Blume–Capel model on the Shastry–Sutherland lattice, with J₁, J₂, J₄, J₅, h and D

The infinite Shastry–Sutherland lattice has sites (1,−2), (−2,−1), (2,1), (−1,2), repeated with periods (6,0) and (0,6), with metric R² = x² + y². Each site has a spin S = 0 or ±1, and H = Σ J SᵢSⱼ + Σ D Sᵢ² − Σ h Sᵢ, counting each pair once, with couplings labelled by symmetry class.

class | R² | example | pairs per site
1 | 8 | (4,−1) to (2,1) | 1/2
2 | 10 | (2,1) to (−1,2) | 2
4 | 32 | (1,−2) to (5,2) | 1/2
5 | 34 | (1,−2) to (−4,1) | 2

Bound the ground-state energy per site, E₀, for (J₁, J₂, J₄, J₅, h, D) = (10, 4, 4, −1, 28, 7), (4, 1, 3, −2, 3, 1) and (5, 1, −1, −1, 2, 2).

With spatial averages M = ⟨S⟩, Q = ⟨S²⟩ and C = ⟨SᵢSⱼ⟩, the energy per site is E = (1/2)J₁C₁ + 2J₂C₂ + (1/2)J₄C₄ + 2J₅C₅ − hM + DQ. An inequality that holds in every state of a small cluster can be averaged over all the cluster's symmetry images. That makes it a linear constraint on these moments in any configuration, periodic or not. Below, a, b, c, … are the values on a cluster's sites, in order, and brackets give the classes of their pairs. Each step adds a constraint that the last optimum violates, and minimizes E again. The steps were picked from a wider search, with the final certificate known.

For (10, 4, 4, −1, 28, 7), E = −28M + 7Q + 5C₁ + 8C₂ + 2C₄ − 2C₅. Term by term, E ≥ −45 at the moments (M, Q, C₁, C₂, C₄, C₅) = (1, 0, −1, −1, −1, 1).
On the site a (2,1), the integer N = a has ⟨N⟩ = M and ⟨N²⟩ = Q, so N(N−1) ≥ 0 gives L₁ = −M + Q ≥ 0. It was −1 at the last optimum; now linear programming gives E ≥ −38 at (1, 1, −1, −1, −1, 1).
On (2,1), (−1,2) [in class 2], (a+b−1)(a+b−2) ≥ 0 gives L₂ = 1 − 3M + Q + C₂ ≥ 0. It was −2; now E ≥ −22 at (1, 1, −1, 1, −1, 1).
On (1,−2), (5,2) [in class 4], (a+b−1)(a+b−2) ≥ 0 gives L₃ = 1 − 3M + Q + C₄ ≥ 0. It was −2; now E ≥ −58/3 at (1/3, 1, −1, −1, −1, 1).
On the sites of L₃, (a+b)(a+b−1) ≥ 0 gives L₄ = −M + Q + C₄ ≥ 0. It was −1/3; now E ≥ −19 at (1/2, 1, −1, −1/2, −1/2, 1).
On (4,−1), (2,1) [in class 1], (a+b−1)(a+b−2) ≥ 0 gives L₅ = 1 − 3M + Q + C₁ ≥ 0. It was −1/2; now E ≥ −56/3 at (1/3, 1, −1, −1, −2/3, 1).
On the sites of L₂, (a+b)(a+b−1) ≥ 0 gives L₆ = −M + Q + C₂ ≥ 0. It was −1/3; now E ≥ −33/2 at (1/2, 1, −1/2, −1/2, −1/2, 1).
On the sites of L₅, −a − b + ab ≥ −1 in all 3² states, so L₇ = 1 − 2M + C₁ ≥ 0. It was −1/2; now E ≥ −14 at (1/2, 1, 0, −1/2, −1/2, 1).
On the triangle a (4,−1), b (−1,2), c (1,4) [bc in class 1; ab, ac in 5], (b+c−a)(b+c−a−1) ≥ 0 gives L₈ = −M + 3Q + 2C₁ − 4C₅ ≥ 0. It was −3/2; now E ≥ −53/4 at (1/2, 1, 0, −1/2, −1/2, 5/8).
On the rhombus a (1,−2), b (4,−1), c (2,1), d (5,2) [bc in 1; ab, ac, bd, cd in 2; ad in 4], N = a+b+c+d has ⟨N⟩ = 4M and ⟨N²⟩ = 4Q + 2C₁ + 8C₂ + 2C₄, so (N−2)(N−3) ≥ 0 gives L₉ = 3 − 10M + 2Q + C₁ + 4C₂ + C₄ ≥ 0. It was −5/2; now E ≥ −19/2 at (6/7, 1, 5/7, 4/7, 4/7, 25/28).
The certificate is E + 19/2 = 2L₂ + (1/2)L₃ + (5/2)L₇ + (1/2)L₈ + (3/2)L₉, in which no term is negative. From above, a search of periodic cells suggests S = 0 where y ≡ 1, 8 mod 12; otherwise S = +1 (8-site cell). Per cell SᵢSⱼ sums to 2 over 4, 8 over 16, 2 over 4 and 10 over 16 pairs, and the moments are (3/4, 3/4, 1/2, 1/2, 1/2, 5/8), so E₀ = −19/2.
Relative to the ordering energy (a uniformly random configuration’s energy minus this one’s), 14/3 + 19/2 = 85/6, the gap went 251%, 201%, 88%, 69%, 67%, 65%, 49%, 32%, 26%, 0, and dropping one constraint reopens it to 3.5% (L₂), 3.5% (L₃), 2.2% (L₇), 8.2% (L₈) or 26% (L₉). The simpler choice of S = 0 where x + y ≡ 2 mod 3; otherwise S = +1 (4-site cell) has moments (3/4, 3/4, 1/2, 1/2, 1/2, 1/2), so the certificate's nonzero term is L₈ = 1/2, and it lies (1/2)·(1/2) = 1/4 above the lower bound.

For (4, 1, 3, −2, 3, 1), E = −3M + Q + 2C₁ + 2C₂ + (3/2)C₄ − 4C₅. With L₁ to L₉, E ≥ −11/2 at (0, 1, 0, −1, −1, 3/4).
On the sites of L₈, −ab − ac + bc ≥ −1 in all 3³ states, so L₁₀ = 1 + C₁ − 2C₅ ≥ 0. It was −1/2; now E ≥ −9/2 at (0, 1, 0, −1, −1, 1/2).
On the rhombus a (1,−2), b (4,−1), c (2,1), d (5,2), add these lines, whose means follow the arrows:
  −(b + c) − 2(a + d) → −6M
  2(a² + d²) → 4Q
  bc → C₁
  2(ab + ac + bd + cd) → 8C₂
  4ad → 4C₄
Over 3⁴ states the least sum is −1, so L₁₁ = 1 − 6M + 4Q + C₁ + 8C₂ + 4C₄ ≥ 0. It was −7; now E ≥ −7/2 at (1/2, 1, 1, −1/8, −1/2, 1).
On the sites of L₃, −a − b + ab ≥ −1 in all 3² states, so L₁₂ = 1 − 2M + C₄ ≥ 0. It was −1/2; now E ≥ −29/9 at (4/9, 22/27, 1, −29/108, −1/9, 1).
On the sites of L₂, −a − b + ab ≥ −1 in all 3² states, so L₁₃ = 1 − 2M + C₂ ≥ 0. It was −17/108; now E ≥ −185/58 at (11/29, 23/29, 1, −7/29, −7/29, 1).
On a (−1,−4), b (1,−2), c (4,−1), d (2,1), e (5,2), f (7,4), add:
  a + f − 4(b + c + d + e) → −14M
  3(c² + d²) + 2(b² + e²) + a² + f² → 12Q
  9cd − 2(ab + ef) → 5C₁
  4(bc + bd + ce + de) → 16C₂
  4be → 4C₄
  −4(ac + ad + cf + df) → −16C₅
Over 3⁶ states the least sum is −5, so L₁₄ = 5 − 14M + 12Q + 5C₁ + 16C₂ + 4C₄ − 16C₅ ≥ 0. It was −192/29; now E ≥ −29/10 at (19/50, 1, −4/25, −1/5, −6/25, 21/50).
The certificate is E + 29/10 = (8/5)L₁₀ + (3/20)L₁₁ + (7/10)L₁₂ + (1/20)L₁₄ + (1/5)(1 − Q). Take S = −1 where y ≡ 0, 2 mod 5; otherwise S = +1 (20-site cell). Per cell SᵢSⱼ sums to 2 over 10, −8 over 40, −6 over 10 and 24 over 40 pairs, and the moments are (1/5, 1, 1/5, −1/5, −3/5, 3/5), so E₀ = −29/10.
Relative to the ordering energy, 2/3 + 29/10 = 107/30, the gap went 73%, 45%, 17%, 9.0%, 8.1%, 0, and dropping one constraint reopens it to 22% (L₁₀), 17% (L₁₁), 8.7% (L₁₂) or 8.1% (L₁₄). The simpler choice of S = 0 where y ≡ 1, 5 mod 18; S = −1 for 8, 11, 13, 16; otherwise S = +1 (12-site cell) has moments (1/6, 5/6, 0, −1/6, −1/2, 1/2), so the certificate's nonzero terms are L₁₂ = 1/6 and 1 − Q = 1/6, and it lies (7/10)·(1/6) + (1/5)·(1/6) = 3/20 above the lower bound.

For (5, 1, −1, −1, 2, 2), E = −2M + 2Q + (5/2)C₁ + 2C₂ − (1/2)C₄ − 2C₅. With L₁ to L₁₄, E ≥ −3 at (0, 2/3, −1, −2/3, 1, 0).
On the sites of L₅, (a+b)(a+b−1) ≥ 0 gives L₁₅ = −M + Q + C₁ ≥ 0. It was −1/3, but (0, 1, −1, −1, 1, 0) still reaches −3.
On (2,1), (−1,2), (1,4) [bc in 1; ab, ac in 2], (a+b+c)(a+b+c−1) ≥ 0 gives L₁₆ = −3M + 3Q + 2C₁ + 4C₂ ≥ 0. It was −3; now E ≥ −3/2 at (1/4, 3/4, −1/2, −1/8, 1, 1/4).
On the sites of L₃, (a−b)(a−b−1) ≥ 0 gives L₁₇ = Q − C₄ ≥ 0. It was −1/4, but (0, 1, −1, −1/4, 1, 0) still reaches −3/2.
On a cluster of 10 sites, optimized weights (not listed), checked on all 3¹⁰ states, give L₁₈ = 25 − 90M + 74Q + 73C₁ + 80C₂ − 16C₄ + 18C₅ ≥ 0. It was −10; now E ≥ −79/56 at (5/28, 23/28, −9/14, −9/56, 23/28, 5/28).
The certificate is E + 79/56 = (3/28)L₇ + (121/112)L₁₀ + (1/56)L₁₅ + (9/28)L₁₆ + (5/14)L₁₇ + (1/112)L₁₈. Take S = 0 at (2,−5), (−5,−2), (−2,−1), (2,1), (5,2), (−2,5); S = −1 at (1,−8), (−4,−5), (5,−4), (1,−2), (−8,−1), (8,1), (−1,2), (−5,4), (4,5), (−1,8); otherwise S = +1, with periods (12,12), (12,−12) (32-site cell). Per cell SᵢSⱼ sums to −10 over 16, −10 over 64, 12 over 16 and 12 over 64 pairs, and the moments are (3/16, 13/16, −5/8, −5/32, 3/4, 3/16), so −79/56 ≤ E₀ ≤ −11/8. The gap, (5/14)·(1/16) + (1/112)·(3/2) = 1/28, comes from L₁₇ = 1/16 and L₁₈ = 3/2. The search did not close it.
Relative to the ordering energy, 4/3 + 11/8 = 65/24, the gap went 60%, 60%, 4.6%, 4.6%, 1.3%, and dropping one constraint widens it to 2.7% (L₇), 23% (L₁₀), 1.4% (L₁₅), 12% (L₁₆), 4.6% (L₁₇) or 4.6% (L₁₈). The simpler choice of S = −1 where y ≡ 1, 5 mod 9; otherwise S = +1 (12-site cell) has moments (1/3, 1, −1/3, −1/3, 1, 1/3), so the certificate's nonzero terms are L₁₅ = 1/3 and L₁₈ = 8, and it lies (1/56)·(1/3) + (1/112)·8 = 13/168 above the lower bound.

The searches whose results were kept took 1 s.